# A lower bound for every wave function made of electron pairs in fixed orbitals: 4 electrons in 6 orbitals of the benzenium ion with its C4–H10 bond stretched to 1.70 Å

The benzenium ion (C₆H₇⁺, SMILES C1=C[CH+]C=CC1, with its heavy atoms numbered from the left), with its C4–H10 bond stretched from 1.08 to 1.70 Å. Bond lengths in Å: C3–C4 1.40; C4–C5 1.37. We keep 4 electrons in 6 localized RHF/6-31G* orbitals, and freeze the other 38. Filled in the mean field: 1 = σ(C4–H10), 2 = π(C3–C4–C5). Empty: 3 = π*(C4–C5), 4 = σ*(C4–H10), 5 = outer p(C4), 6 = outer hybrid(C4). Outer orbitals lie beyond the valence shells. Only h_pp and the Coulomb and exchange integrals are kept, as no others matter below.

H = Σ h_pq E_pq + ½ Σ (pq|rs) (E_pq E_rs − δ_qr E_ps), where E_pq = a†_p↑ a_q↑ + a†_p↓ a_q↓. It is defined by these rounded integrals, in millihartree, with h_pq = h_qp and (pq|rs) = (qp|rs) = (rs|pq). Any others are zero.
h11 = −1853, h22 = −1672, h33 = −1282, h44 = −1481, h55 = −820, h66 = −647
(11|11) = 534, (11|22) = 332, (11|33) = 309, (11|44) = 526, (11|55) = 362, (11|66) = 460, (22|22) = 415, (22|33) = 410, (22|44) = 330, (22|55) = 386, (22|66) = 366, (33|33) = 495, (33|44) = 308, (33|55) = 359, (33|66) = 347, (44|44) = 563, (44|55) = 358, (44|66) = 453, (55|55) = 412, (55|66) = 392, (66|66) = 471
(12|12) = 14, (13|13) = 13, (14|14) = 165, (15|15) = 12, (16|16) = 57, (23|23) = 106, (24|24) = 10, (25|25) = 52, (26|26) = 17, (34|34) = 11, (35|35) = 46, (36|36) = 7, (45|45) = 8, (46|46) = 84, (56|56) = 42

Proved bounds are rounded outwards, the gaps between them come from the printed numbers, and a number after “at most” is rounded up. Means, estimates and other approximate numbers below are rounded one at a time, so a list of them can miss its exact total in the last digit, and one that shows as zero may just be small.

Let E be the lowest energy of 4 electrons among states in which each of these orbitals is either empty or doubly occupied (seniority zero). They include perfect pairing, the antisymmetrized geminal power and pair coupled cluster in these orbitals, so a lower bound on E limits the expectation value of H in any of those wave functions.

## Pairs as hard-core bosons

Let b_p = a_p↓ a_p↑ and N_p = b_p†b_p, which is 0 or 1. The b of different orbitals commute, and b_p b_p† = 1 − N_p. On these states
H = Σ_p (2 h_pp + (pp|pp)) N_p + Σ_{p<q} (4 (pp|qq) − 2 K_pq) N_p N_q + Σ_{p<q} K_pq (b_p†b_q + b_q†b_p),
with K_pq = (pq|pq). Count departures from the mean-field state Φ by x_i = 1 − N_i for its filled orbitals and x_a = N_a for its empty ones. Then the first two sums are
D = −4801 + 1872 x1 + 1629 x2 + 569 x3 + 675 x4 + 1636 x5 + 2333 x6 + 1300 x1x2 − 1210 x1x3 − 1774 x1x4 − 1424 x1x5 − 1726 x1x6 − 1428 x2x3 − 1300 x2x4 − 1440 x2x5 − 1430 x2x6 + 1210 x3x4 + 1344 x3x5 + 1374 x3x6 + 1416 x4x5 + 1644 x4x6 + 1484 x5x6

## A trial state

Moving a pair from i to a raises D by some Δ. If that were the only excitation, it would have the amplitude −t, with t = K/(Δ/2 + √(Δ²/4 + K²)), and would lower the energy by K t. These are the main ones.

| i → a | K | Δ | t | K t |
| --- | --- | --- | --- | --- |
| 1 → 3 | 13 | 1231 | 0.011 | 0.1 |
| 1 → 4 | 165 | 773 | 0.2045 | 33.7 |
| 1 → 5 | 12 | 2084 | 0.006 | 0.1 |
| 1 → 6 | 57 | 2479 | 0.023 | 1.3 |
| 2 → 3 | 106 | 770 | 0.135 | 14.3 |
| 2 → 4 | 10 | 1004 | 0.010 | 0.1 |
| 2 → 5 | 52 | 1825 | 0.028 | 1.5 |
| 2 → 6 | 17 | 2532 | 0.007 | 0.1 |

Tuning the amplitudes numerically for the lowest energy gives
ψ = exp(−0.01 b3†b1 − 0.2 b4†b1 − 0.02 b6†b1 − 0.13 b3†b2 − 0.01 b4†b2 − 0.02 b5†b2 − 0.01 b6†b2) Φ.
Summing exactly over its 14 configurations gives ⟨x⟩ ≈ (0.039, 0.017, 0.017, 0.039, 0.000, 0.000). D has the mean −4756.3 and the hops −94.4, both rounded up, so E ≤ −4850.7.

## A nearly linear bound on D

The squares will need a positive multiple of each x, so first get rid of most of D's products. They are large, but they are nearly those of the square of the total charge. With y_i = −x_i and y_a = x_a, the sum Σ y is zero, so we may subtract (Σ λ_p y_p)(Σ y). That takes λ_p + λ_q from the coefficient of each y_p y_q, and λ_p from that of x_p, as x² = x. If every y_p y_q had the same coefficient, taking each λ to be half of it would remove them all. In general we tune the λ numerically for the best final bound, together with the bounds on the products that remain. That tuning allows the square of any combination of the b, or of the b†, and not only the simpler squares in the next section. Tuning the λ, with general squares and nothing rounded, reaches a lower bound of about −4851.1 (computed, not proved). With
λ = (765, 535, 445, 765, 651, 879),
D = −4801 + 1107 x1 + 1094 x2 + 124 x3 − 90 x4 + 985 x5 + 1454 x6 − 244 x1x4 − 8 x1x5 − 82 x1x6 − 448 x2x3 − 254 x2x5 − 16 x2x6 + 248 x3x5 + 50 x3x6 − 46 x5x6
Drop the positive products. Bound each negative one by its own x, using x_p (1 − x_q) ≥ 0:
−244 x1x4 ≥ −244 x4, −8 x1x5 ≥ −8 x5, −82 x1x6 ≥ −82 x6, −448 x2x3 ≥ −448 x3, −254 x2x5 ≥ −254 x5, −16 x2x6 ≥ −16 x6, −46 x5x6 ≥ −46 x6
That leaves
D ≥ −4801 + 1107 x1 + 1094 x2 − 324 x3 − 334 x4 + 723 x5 + 1310 x6

## Squares that vanish to first order

To first order in its amplitudes, a state like ψ is annihilated by B_i = b_i† + Σ_a t_ia b_a† and by B_a = b_a + Σ_i t_ia b_i. Subtract Σ z_p B_p†B_p from H. That removes the hop between i and a exactly if t_ia = K_ia/(z_i + z_a). The squares of the B also contain z_p x_p + r_p (1 − x_p), where r_p = Σ_q z_q t_pq², which we round up, and the r are what lowers the bound. A hop c between two filled or two empty orbitals becomes a square when |c| (x_p + x_q) is added, so that is taken from the x too. The z should be as large as all this allows. Subtracting μ Σ y trades the filled orbitals' coefficients against the empty ones'. The numerically tuned value μ = −752 leaves room for
z = (363, 340, 375, 339, 1381, 1931)
B1 = b1† + (13/738) b3† + (165/702) b4† + (12/1744) b5† + (57/2294) b6†
B2 = b2† + (106/715) b3† + (10/679) b4† + (52/1721) b5† + (17/2271) b6†
B3 = b3 + (13/738) b1 + (106/715) b2
B4 = b4 + (165/702) b1 + (10/679) b2
B5 = b5 + (12/1744) b1 + (52/1721) b2
B6 = b6 + (57/2294) b1 + (17/2271) b2

The squares' cross terms also change the hops between two filled or two empty orbitals, to c = K_pq − Σ_s z_s t_ps t_qs. The table below adds up their unrounded sizes for each orbital, and rounds up. The c are about
11.2 for 1–2, 8.8 for 3–4, 44.4 for 3–5, 6.5 for 3–6, 7.3 for 4–5, 81.8 for 4–6, 41.9 for 5–6

| orbital | coefficient of x, with μ | z | r | sizes of its leftover hops | what is left |
| --- | --- | --- | --- | --- | --- |
| 1 | 355 | 363 | 20.11 | 11.3 | 0.81 |
| 2 | 342 | 340 | 9.69 | 11.3 | 0.39 |
| 3 | 428 | 375 | 7.59 | 59.7 | 0.89 |
| 4 | 418 | 339 | 20.13 | 97.9 | 1.23 |
| 5 | 1475 | 1381 | 0.33 | 93.6 | 0.73 |
| 6 | 2062 | 1931 | 0.25 | 130.2 | 1.05 |

No leftover is negative. Hence E ≥ −4801 − 20.11 − 9.69 − 7.59 − 20.13 − 0.33 − 0.25 = −4859.1.

The lower bound is at most 8.4 below the upper bound. Evaluating each nonnegative part in ψ shows where that slack lies.

| part | slack |
| --- | --- |
| the squares for the filled orbitals | 0.7 |
| the squares for the empty orbitals | 0.8 |
| the squares for the leftover hops | 6.5 |
| the products that were dropped or bounded | 0.1 |
| the leftover terms in x, and rounding | 0.1 |
| rounding of the total and of the rows above | 0.2 |

## Putting the other hops to work

A hop K between two filled or two empty orbitals was paid for by the plain square of b_p + b_q or its adjoint, which doesn't vanish on ψ. Use the square of B_p + B_q instead. It pays for part of the main hops as well, and should win back up to about K Σ_s (t_ps + t_qs)².

| hop | K | estimated gain |
| --- | --- | --- |
| 1–2 | 14 | 1.3 |
| 3–4 | 11 | 1.0 |
| 3–5 | 46 | 1.5 |
| 3–6 | 7 | 0.2 |
| 4–5 | 8 | 0.5 |
| 4–6 | 84 | 5.7 |
| 5–6 | 42 | 0.1 |

Do this for 1–2, 3–4, 3–5, 4–5 and 4–6, and skip any hop whose estimate is under 5% of the largest. So subtract Σ Z_pq B_p†B_q, where the matrix Z has z on its diagonal and these K off it, and is positive definite. The amplitudes must now solve Σ_j Z_ij t_ja + Σ_b t_ib Z_ba = K_ia, and r_p = Σ t_pq Z_qs t_sp. With μ = −710, take
z = (412, 390, 383, 389, 1389, 1969)
B1 = b1† + 0.0108 b3† + 0.2039 b4† + 0.0053 b5† + 0.0167 b6†
B2 = b2† + 0.1353 b3† + 0.0063 b4† + 0.0257 b5† + 0.0069 b6†
B3 = b3 + 0.0108 b1 + 0.1353 b2
B4 = b4 + 0.2039 b1 + 0.0063 b2
B5 = b5 + 0.0053 b1 + 0.0257 b2
B6 = b6 + 0.0167 b1 + 0.0069 b2

The squares' cross terms also change the hops between two filled or two empty orbitals, to c = K_pq − Z_pq − Σ t_ps Z_su t_uq. The table below adds up their unrounded sizes for each orbital, and rounds up. The c are about
−2.0 for 1–2, −1.6 for 3–4, −1.4 for 3–5, 6.5 for 3–6, −0.6 for 4–5, −1.4 for 4–6, 41.9 for 5–6

| orbital | coefficient of x, with μ | z | r | sizes of its leftover hops | what is left |
| --- | --- | --- | --- | --- | --- |
| 1 | 397 | 412 | 17.45 | 2 | 0.45 |
| 2 | 384 | 390 | 8.39 | 2 | 0.39 |
| 3 | 386 | 383 | 7.23 | 9.6 | 0.63 |
| 4 | 376 | 389 | 17.19 | 3.7 | 0.49 |
| 5 | 1433 | 1389 | 0.28 | 43.9 | 0.38 |
| 6 | 2020 | 1969 | 0.14 | 49.9 | 1.24 |

No leftover is negative. Rounding the amplitudes leaves hops between filled and empty orbitals whose sizes add up to at most 0.26. Hence E ≥ −4801 − 17.45 − 8.39 − 7.23 − 17.19 − 0.28 − 0.14 − 0.26 = −4851.94.

The lower bound is at most 1.3 below the upper bound. Evaluating each nonnegative part in ψ shows where that slack lies.

| part | slack |
| --- | --- |
| the squares for the filled orbitals | 0.1 |
| the squares for the empty orbitals | 0.2 |
| the squares for the leftover hops | 0.4 |
| the products that were dropped or bounded | 0.1 |
| the leftover terms in x, and rounding | 0.3 |
| rounding of the total and of the rows above | 0.2 |

## Testing a natural-orbital functional

Piris's functional PNOF7 prescribes the means of x_p x_q and b_p†b_q directly, without a wave function. Pair the orbitals as 1–4 and 2–3, and let φ_p = √(⟨x_p⟩(1 − ⟨x_p⟩)). The two orbitals of a pair are excited together, with ⟨b_i†b_a⟩ = −φ_i. Orbitals of different pairs are excited independently, and yet have ⟨b_p†b_q⟩ = −φ_p φ_q. With ⟨x⟩ = 0.043 and 0.021 for the pairs, which is near its minimum, and 0 for any other orbital, its energy is about −4851.7. That is above the proved bound, so this test doesn't rule these means out.

## Result

So, rounding outwards, −4852.0 ≤ E ≤ −4850.7 is proved for this Hamiltonian. The window is 1.3 millihartree wide, against the 49.7 by which the upper bound lies below the mean-field determinant. Diagonalizing in floating point gives E ≈ −4851.0, which isn't part of the proof.